Ising network of six spins with a staggered mode

With Pauli matrices X, Y, Z, and no cut-off on the quanta, whose energy is the unit,
H = h + a†a + gV(a + a†), g = 0.2,
h = 0.5(X₁ + X₂ + X₃ + X₄ + X₅ + X₆) + 0.5(Z₁Z₂ + Z₁Z₅ + Z₂Z₃ + Z₂Z₄ + Z₂Z₅ + Z₂Z₆ + Z₃Z₄ + Z₃Z₆ + Z₄Z₅ + Z₄Z₆),
V = Z₁ − Z₂ + Z₃ + Z₄ − Z₅ + Z₆.
Enclose the lowest energy E.

Bounds are rounded outwards (lower ones down, upper ones up). Gaps come from the printed numbers.

h has the lowest level −3.722. With |A|² = A†A, dropping |a + gV|² leaves h − 0.04V² ≥ −4.119, where
V² = 6 − 2(Z₁Z₂ − Z₁Z₃ − Z₁Z₄ + Z₁Z₅ − Z₁Z₆ + Z₂Z₃ + Z₂Z₄ − Z₂Z₅ + Z₂Z₆ − Z₃Z₄ + Z₃Z₅ − Z₃Z₆ + Z₄Z₅ − Z₄Z₆ + Z₅Z₆).
The bound ignores the commutators
C = [h, V] = −i(Y₁ − Y₂ + Y₃ + Y₄ − Y₅ + Y₆),
D = [V, C] = −2(X₁ + X₂ + X₃ + X₄ + X₅ + X₆),
C†C = 6 − 2(Y₁Y₂ − Y₁Y₃ − Y₁Y₄ + Y₁Y₅ − Y₁Y₆ + Y₂Y₃ + Y₂Y₄ − Y₂Y₅ + Y₂Y₆ − Y₃Y₄ + Y₃Y₅ − Y₃Y₆ + Y₄Y₅ − Y₄Y₆ + Y₅Y₆).

Eigenstates have ⟨[H, Va]⟩ = ⟨(C − V)a − gV²⟩ = 0. Adding cg times this and its adjoint turns the square into |a + g(1 − c)V − gcC|², and leaves h − g²[(1 + c²)V² − c(1 − c)D + c²C†C]. Its lowest level, a lower bound on E for any c, is at least −4.092 at c = 0.1, −4.086 at 0.15, −4.086 at 0.2, −4.091 at 0.25 and −4.102 at 0.3 (near the best of eleven values tried, 10 ms in all). For c = 0.2 the operator is
h − 0.0416V² + 0.0064D − 0.0016C†C = −0.2592 + 0.4872(X₁ + X₂ + X₃ + X₄ + X₅ + X₆) + 0.0032(Y₁Y₂ − Y₁Y₃ − Y₁Y₄ + Y₁Y₅ − Y₁Y₆ + Y₂Y₃ + Y₂Y₄ − Y₂Y₅ + Y₂Y₆ − Y₃Y₄ + Y₃Y₅ − Y₃Y₆ + Y₄Y₅ − Y₄Y₆ + Y₅Y₆) + 0.5832(Z₁Z₂ + Z₁Z₅ + Z₂Z₃ + Z₂Z₄ + Z₂Z₆ + Z₄Z₅) − 0.0832(Z₁Z₃ + Z₁Z₄ + Z₁Z₆ − Z₃Z₅ − Z₅Z₆) + 0.4168(Z₂Z₅ + Z₃Z₄ + Z₃Z₆ + Z₄Z₆).

The adiabatic bound works with the coordinate q = (a + a†)/2 instead. The zero-point energy of an oscillator of frequency κ gives a†a ≥ (1 − κ²)q² − (1 − κ)/2, and what is left can be minimized at each q. The lowest level of h + 0.4qV is concave in q, so it lies above its chords, and its slope is at most 2.4 in size. At q = 0, ±0.2, …, ±1.4 it is at least −3.722, −3.794, −3.978, −4.226, −4.512, −4.826, −5.161, −5.514. With κ = 0.3 the worst piece is −3.256 − 1.57q + 0.91q² − 0.35, at q ≈ 0.863, so E ≥ −4.284. A finer and wider grid gives −4.281 at κ = 0.35, and a coherent state at q = 0.75 gives E ≤ −3.874.

Ritz gives −3.905 with 1 quantum, −3.971 with 2, −4.0010 with 4 and −4.0030558 with 8. From below, E ≥ x if every 64×64 pivot Fₙ = h + n − x − (n + 1)g²VFₙ₊₁⁻¹V is positive, where a completed square shows Fₙ ≥ n/2 for large n. With that and Ritz at 18 quanta, E is in [−4.0030571, −4.0030570] (70 ms). Relative to the shift from h's level (≈ 0.281) the gaps are 41% (square), 30% (commutator) and 99% (adiabatic).

uncertified means | h | V² | D | C†C
lowest level at c = 0 | −3.58 | 13.38 | 9.43 | 3.06
at c = 0.2 | −3.56 | 13.97 | 9.26 | 3.06
Ritz state, with ⟨a†a⟩ ≈ 0.37 | −3.49 | 13.68 | 8.90 | 4.86

As g varies, with the lower bounds on the left:
g | square | commutator (c) | adiabatic (κ) | E | coherent state
0.05 | −3.741 | −3.738 (0.25) | −3.752 (0.94) | [−3.734, −3.733] | −3.721
0.1 | −3.800 | −3.789 (0.2) | −3.849 (0.8) | [−3.771, −3.770] | −3.721
0.15 | −3.915 | −3.892 (0.2) | −4.011 (0.55) | [−3.848, −3.847] | −3.723
0.2 | −4.119 | −4.086 (0.2) | −4.281 (0.35) | [−4.004, −4.003] | −3.874
0.3 | −5.096 | −5.071 (0.1) | −5.403 (0.1) | [−4.975, −4.974] | −4.926
0.4 | −7.212 | −7.200 (0.05) | −7.619 (0.05) | [−7.146, −7.145] | −7.129